The scattering length of the potential r/(1 + r)⁵ in the s wave, bounded by its Born series

In the continuum in three dimensions, H = −∇² + g v(r) (ħ = 1, mass ½), with v(r) = r/(1 + r)⁵. At zero energy and ℓ = 0 the radial function R approaches 1 − a/r. How tightly do N Born terms confine a at g = −17.4 and g = 500, and what changes with v multiplied by 1/(1 + r)²?

Bounds are rounded outwards (lower ones down, upper ones up), as is the limit on the eigenvalues x, but coefficients in formulas go to the nearest. Percentages, except shares of μ, come from the printed numbers.

Expand r R = Σ(−g)ⁿfₙ from the free solution f₀ = y − 1, where y = 1 + r. Later orders are bounded and solve −fₙ₊₁″ = v fₙ with fₙ₊₁(0) = 0. Then a = m₀g − m₁g² + m₂g³ − …, with mₙ = fₙ₊₁(∞).

v f₀ = 1/y³ − 2/y⁴ + 1/y⁵
f₁ = 1/4 − 1/(2y) + 1/(3y²) − 1/(12y³)
m₀ = 1/4 = 0.25
v f₁ = 1/(4y⁴) − 3/(4y⁵) + 5/(6y⁶) − 5/(12y⁷) + 1/(12y⁸)
f₂ = 1/112 − 1/(24y²) + 1/(16y³) − 1/(24y⁴) + 1/(72y⁵) − 1/(504y⁶)
m₁ = 1/112 ≈ 0.008928571
v f₂ = 1/(112y⁴) − 1/(112y⁵) − 1/(24y⁶) + 5/(48y⁷) − 5/(48y⁸) + 1/(18y⁹) − 1/(63y¹⁰) + 1/(504y¹¹)
f₃ = 1/2240 − 1/(672y²) + 1/(1344y³) + 1/(480y⁴) − 1/(288y⁵) + 5/(2016y⁶) − 1/(1008y⁷) + 1/(4536y⁸) − 1/(45360y⁹)
m₂ = 1/2240 ≈ 0.0004464286
v f₃ = 1/(2240y⁴) − 1/(2240y⁵) − 1/(672y⁶) + 1/(448y⁷) + 3/(2240y⁸) − 1/(180y⁹) + 1/(168y¹⁰) − 1/(288y¹¹) + 11/(9072y¹²) − 11/(45360y¹³) + 1/(45360y¹⁴)
f₄ = 19/815360 − 1/(13440y²) + 1/(26880y³) + 1/(13440y⁴) − 1/(13440y⁵) − 1/(31360y⁶) + 1/(10080y⁷) − 1/(12096y⁸) + 1/(25920y⁹) − 1/(90720y¹⁰) + 1/(544320y¹¹) − 1/(7076160y¹²)
m₃ = 19/815360 ≈ 0.00002330259
m₄ = 1/815360, m₅ = 561/8675430400, m₆ = 93/27265638400

These are moments of a positive measure μ on the eigenvalues x of the Birman–Schwinger kernel K = √v (−∇²)⁻¹ √v, and a = ∫ g dμ/(1 + gx). Here Tr K = 1/12 ≈ 0.083333 and Tr K² = 1/336 ≈ 0.0029762, which exceeds each x², so 0 < x < 1/18.3. For g > −18.3, Jensen's inequality for dμ shows that (g/4)/(1 + g/28) is below a for repulsion and above it for attraction. For x dμ it gives a ≤ g/4 − (g²/112)/(1 + g/20). For (1 − 18.3x)dμ, whose mean is (m₁ − 18.3m₂)/(m₀ − 18.3m₁) = 17/1940, it gives a ≥ (47045g/456092)/(1 + 17g/1940) + (33489g/228046)/(1 + 10g/183). With m₀m₂ − m₁² = 1/31360, m₀m₃ − m₁m₂ = 3/1630720 and m₁m₃ − m₂² = 1/114150400, the two-point Gauss rule sharpens the first formula to (g/4 + g²/182)/(1 + 3g/52 + g²/3640). Decimals are shown rounded, while these formulas, the Born sums and the bounds use unrounded ones. The tables use such rules for N moments, fixing nodes at the ends of the range as needed (Radau, Lobatto), and gaps are relative to a as found by direct integration.

At g = −17.4 the sector has no bound state, since 17.4 < 18.3:
N | Born sum | lower | upper | gap
1 | −4.350 | −88.5 | −4.3 | 238%
2 | −7.053 | −59.4 | −11.4 | 136%
3 | −9.405 | −54.1 | −25.1 | 82%
4 | −11.54 | −51.2 | −33.8 | 49%
5 | −13.50 | −44.9 | −35.25 | 27%
6 | −15.29 | −37.0 | −35.3486 | 4.7%
7 | −16.94 | −35.438 | −35.35324 | 0.24%
Direct integration (uncertified) gives −35.35341, so the four-term sum misses by 67% and the Gauss rule by 4.4%.

At g = 500 the series diverges, its radius being below m₀/m₁ ≈ 28.00:
N | Born sum | lower | upper | gap
1 | 125.0 | 4.4 | 125 | 572%
2 | −2107 | 6.6 | 46.2 | 188%
3 | 53700 | 12.1 | 39.2 | 128%
4 | −1403000 | 15.2 | 33.3 | 86%
5 | 3.692×10⁷ | 15.8 | 24.6 | 42%
6 | −9.735×10⁸ | 19.8 | 24.2 | 21%
7 | 2.567×10¹⁰ | 19.9 | 21.59 | 8.0%
Direct integration (uncertified) gives 21.10, so the upper bound has 67% of the slack at N = 4.

With v multiplied by 1/(1 + r)²:
v f₀ = 1/y⁵ − 2/y⁶ + 1/y⁷
f₁ = 1/60 − 1/(12y³) + 1/(10y⁴) − 1/(30y⁵)
m₀ = 1/60 ≈ 0.01666667
v f₁ = 1/(60y⁶) − 1/(60y⁷) − 1/(12y⁹) + 11/(60y¹⁰) − 2/(15y¹¹) + 1/(30y¹²)
f₂ = 131/831600 − 1/(1200y⁴) + 1/(1800y⁵) + 1/(672y⁷) − 11/(4320y⁸) + 1/(675y⁹) − 1/(3300y¹⁰)
m₁ = 131/831600 ≈ 0.0001575277
v f₂ = 131/(831600y⁶) − 131/(831600y⁷) − 1/(1200y¹⁰) + 1/(720y¹¹) − 1/(1800y¹²) + 1/(672y¹³) − 61/(15120y¹⁴) + 29/(7200y¹⁵) − 53/(29700y¹⁶) + 1/(3300y¹⁷)
f₃ = 1129/648648000 − 131/(16632000y⁴) + 131/(24948000y⁵) + 1/(86400y⁸) − 1/(64800y⁹) + 1/(198000y¹⁰) − 1/(88704y¹¹) + 61/(2358720y¹²) − 29/(1310400y¹³) + 53/(6237000y¹⁴) − 1/(792000y¹⁵)
m₂ = 1129/648648000 ≈ 1.740543×10⁻⁶
m₃ ≈ 1.963130×10⁻⁸
Now Tr K = 1/60 ≈ 0.016667 and Tr K² = 1/7425 ≈ 0.00013468, so 0 < x < 1/86. For g > −86, 0.00397958g/(1 + 2543g/1011660) + 0.0126871g/(1 + g/86) ≤ a ≤ g/60 − (131g²/831600)/(1 + 1129g/102180). At g = −17.4 that is −0.349161 ≤ a ≤ −0.349044, around the integrated −0.34910319, a gap of 0.034% instead of 82%. The Gauss rule (g/60 + 0.0000531040g²)/(1 + 0.0126379g + 0.0000150165g²) gives a ≤ −0.34910252. Numerically, the largest x is 1/88.27 instead of 1/18.96, and its share of μ 81% instead of 63%.